Frustrating spins 1 on a polyhedron of 3 triangles, 2 quadrilaterals and 1 pentagon

All 7 sites have spin s = 1. H = Σ J Sᵢ·Sⱼ over 11 bonds:
J = 3 on 1–3, 2–3, 3–4, 4–6
J = 2 on 1–5, 2–7, 4–5, 4–7
J = x on 1–2, 5–6, 6–7
As x rises from 0, bound the first point x* at which the ground state's total spin changes.

Bounds are rounded outwards (lower ones down, upper ones up), and the intercepts and slopes of the states' lines are rounded up. Percentages come from the printed bounds.

Write H = A + xB. For x ≤ 0, Lieb–Mattis applies to the sublattices {1,2,4} and {3,5,6,7}, of spins 3×1 = 3 and 4×1 = 4, so S = 1. Let E be the lowest energy with S = 1, and F that of the other 7 sectors. Certified diagonalization (<0.1 s) gives, at x = 0:
S | multiplets | energy ≥ | slope ⟨B⟩ ≤
0 | 36 | −23.265 | −0.178
1 | 91 | −26.213 | 2.703
2 | 105 | −23.725 | 2.771
3 | 84 | −19.802 | 2.882
4 | 49 | −14.095 | 2.971
The 3 sectors left out have energy ≥ −5.894.

Split B into solvable pieces, with S(…) summing spins:
  S₆·S(5,7) ≥ −1×(2 + 1) = −3
  S₁·S₂ ≥ −1×(1 + 1) = −2
So B ≥ −3 − 2 = −5. By Weyl, F ≥ −23.725 − 5x while E's state at x = 0 gives E ≤ −26.212 + 2.703x, so x* ≥ 2.487/7.703 ≥ 0.322.

E and F are concave, so they lie above their chords and below their states' lines ⟨A⟩ + x⟨B⟩. The spin holds while one of E's lines is under F's chords, and has changed once one of F's lines is under E's chords. A coarse scan first finds the spin changed at x = 2, so start there.
x = 2: E ≥ −22.975 with line −20.655 − 1.159x, and F ≥ −23.898 (S = 0) with line −22.877 − 0.51x.
  −26.212 + 2.703x minus F's chord is −2.487 at 0 and 3.092 at 2, so x* ≥ 2×2.487/5.579 ≥ 0.89.
  −22.877 − 0.51x minus E's chord is 3.336 at 0 and −0.922 at 2, so x* ≤ 2×3.336/4.258 ≤ 1.57.
x = 1.2: E ≥ −23.305 with line −25.494 + 1.826x, and F ≥ −23.565 (S = 0) with line −23.162 − 0.335x.
  −25.494 + 1.826x minus F's chord is −1.769 at 0 and 0.2622 at 1.2, so x* ≥ 1.2×1.769/2.0312 ≥ 1.045.
  −23.162 − 0.335x minus E's chord is 3.051 at 0 and −0.259 at 1.2, so x* ≤ 1.2×3.051/3.31 ≤ 1.107.
x = 1.08: E ≥ −23.538 with line −25.746 + 2.046x, and F ≥ −23.526 (S = 0) with line −23.185 − 0.314x.
  [0, 1.08] is safe: at worst, at 1.08, −23.536 < −23.526.
  −25.746 + 2.046x minus F's chord is −0.01032 at 1.08 and 0.2742 at 1.2, so x* ≥ 1.08 + 0.12×0.01032/0.28452 ≥ 1.0843.
  −23.185 − 0.314x minus E's chord is 0.01388 at 1.08 and −0.2568 at 1.2, so x* ≤ 1.08 + 0.12×0.01388/0.27068 ≤ 1.0862.

So 1.0843 ≤ x* ≤ 1.0862. The width is 0.18% of the lower end, and Weyl's bound reached 30% of that end. To first order in x, S = 0 would cross at (−23.265 + 26.213)/(2.703 + 0.178) ≈ 1.02. Classical spins start to cant near 0.960. Further diagonalization finds a ground state with S = 0 at x = 1.09, 2, 3, 4 and 6; S = 1 at x = 10 and 20.